The transverse-field Ising model on a supertetrahedron, at Γ = 0.5

With Pauli matrices on 10 sites, H = C − Γ Σ Xᵢ and C = Σ J ZᵢZⱼ over 24 bonds:
J = −1 on 1–5, 1–6, 1–7, 2–5, 2–8, 2–9, 3–6, 3–8, 3–10, 4–7, 4–9, 4–10, 5–6, 5–7, 5–8, 5–9, 6–7, 6–8, 6–10, 7–9, 7–10, 8–9, 8–10, 9–10
Bound the lowest energy E₀.

Bounds are rounded outwards (lower ones down, upper ones up), and the values g(b) are rounded down before they are summed. Errors come from the printed bounds.

C is least, −24, in 2 configurations, such as all up. So −24 − 10×0.5 = −29 ≤ E₀ ≤ −24. Give each site half of its bonds' energy, of size at most ½Σ|J|. Xᵢ anticommutes with that, so E₀ ≥ −4×√(0.5² + 1.5²) − 6×√(0.5² + 3²) ≥ −24.573.

No off-diagonal element is positive, so E₀ ≥ min Hψ/ψ over configurations, for any ψ > 0 (Barta). Take ψ = r^(C/2) with r = 0.6. If flipping site i raises C by 2bᵢ, then Hψ/ψ = Σ g(bᵢ) with g(b) = −b/2 − 0.5×0.6ᵇ, which is at least −3.024 at b = 6, −2.065 at 4, −1.608 at 3, −1.18 at 2, −0.8 at 1, −0.5 at 0, −0.334 at −1, −0.389 at −2, −0.815 at −3, −1.859 at −4, −7.717 at −6. The worst configuration at each value of C:
C | configurations | down spins of the worst | Hψ/ψ
−24 | 2 | {} | 6g(6) + 4g(3) ≥ −24.576
−18 | 8 | {1} | 3g(6) + 3g(4) + 3g(3) + g(−3) ≥ −20.906
−12 | 24 | {5} | g(6) + 4g(4) + 2g(3) + 2g(1) + g(−6) ≥ −23.817
−10 | 24 | {1,5} | g(6) + 2g(4) + 2g(3) + 2g(2) + g(1) + g(−1) + g(−4) ≥ −15.723
−8 | 12 | {1,2,5} | g(6) + 2g(3) + 4g(2) + 2g(−1) + g(−2) ≥ −12.017
−6 | 64 | {3,5} | 3g(4) + g(3) + 2g(2) + 2g(1) + g(−3) + g(−6) ≥ −20.295
−4 | 144 | {5,6} | 2g(4) + g(3) + 2g(2) + 2g(1) + g(−1) + 2g(−4) ≥ −13.75
−2 | 120 | {2,5,6} | g(4) + g(3) + 2g(2) + g(1) + g(0) + 2g(−1) + g(−2) + g(−4) ≥ −10.249
0 | 96 | {7,8} | 4g(2) + 4g(1) + 2g(−6) ≥ −23.354
2 | 192 | {1,7,8} | 2g(2) + 3g(1) + 2g(0) + g(−1) + g(−4) + g(−6) ≥ −15.67
4 | 216 | {2,3,7,8} | 2g(1) + 4g(0) + 2g(−1) + g(−2) + g(−6) ≥ −12.374
6 | 104 | {1,2,3,7,8} | g(1) + 2g(0) + 3g(−1) + 3g(−2) + g(−4) ≥ −5.828
8 | 18 | {1,2,3,4,7,8} | 4g(−1) + 6g(−2) ≥ −3.67
So Barta's bound is E₀ ≥ −24.576.

The eigenvector certifies −24.29122 ≤ E₀ ≤ −24.29121. It has mean X ≈ 0.12, and weight ≈ 0.96 on the 2 minima of C. Optimized Barta and Rayleigh bounds, with sizes counted after symmetry, and errors from that upper end relative to the 0.29121 that it gains below −24:
  log ψ ∝ C (1 parameter): −24.553 (90%) and −24.212 (27%)
  a weight per bond (2 parameters): −24.319 (9.5%) and −24.257 (12%)
  + ZᵢZⱼ at distance 2 (5 parameters): −24.2979 (2.3%) and −24.2858 (1.9%)
  + any function of each bᵢ (10 parameters): −24.29141 (0.069%) and −24.29120 (<0.01%)
Minimizing ⟨H⟩ subject only to ⟨O†O⟩ ≥ 0 needs no enumeration. It gives −24.326 (12%; 17 moments) with O spanned by 1 and single Paulis, −24.326 (12%; 38 moments) with bond ZZ too and −24.29134 (0.045%; 220 moments, 0.4 s) with all bond strings.

The two simple lower bounds at other fields, each retuned:
Γ | anticommutation ≥ | r | Barta ≥ | E₀ ≤
0.25 | −24.15 | 0.53 | −24.19 | −24.07
1 | −26.19 | 0.675 | −25.80 | −25.15
3 | −38.88 | 0.829 | −36.69 | −34.39
10 | −103.09 | 0.9475 | −101.46 | −100.69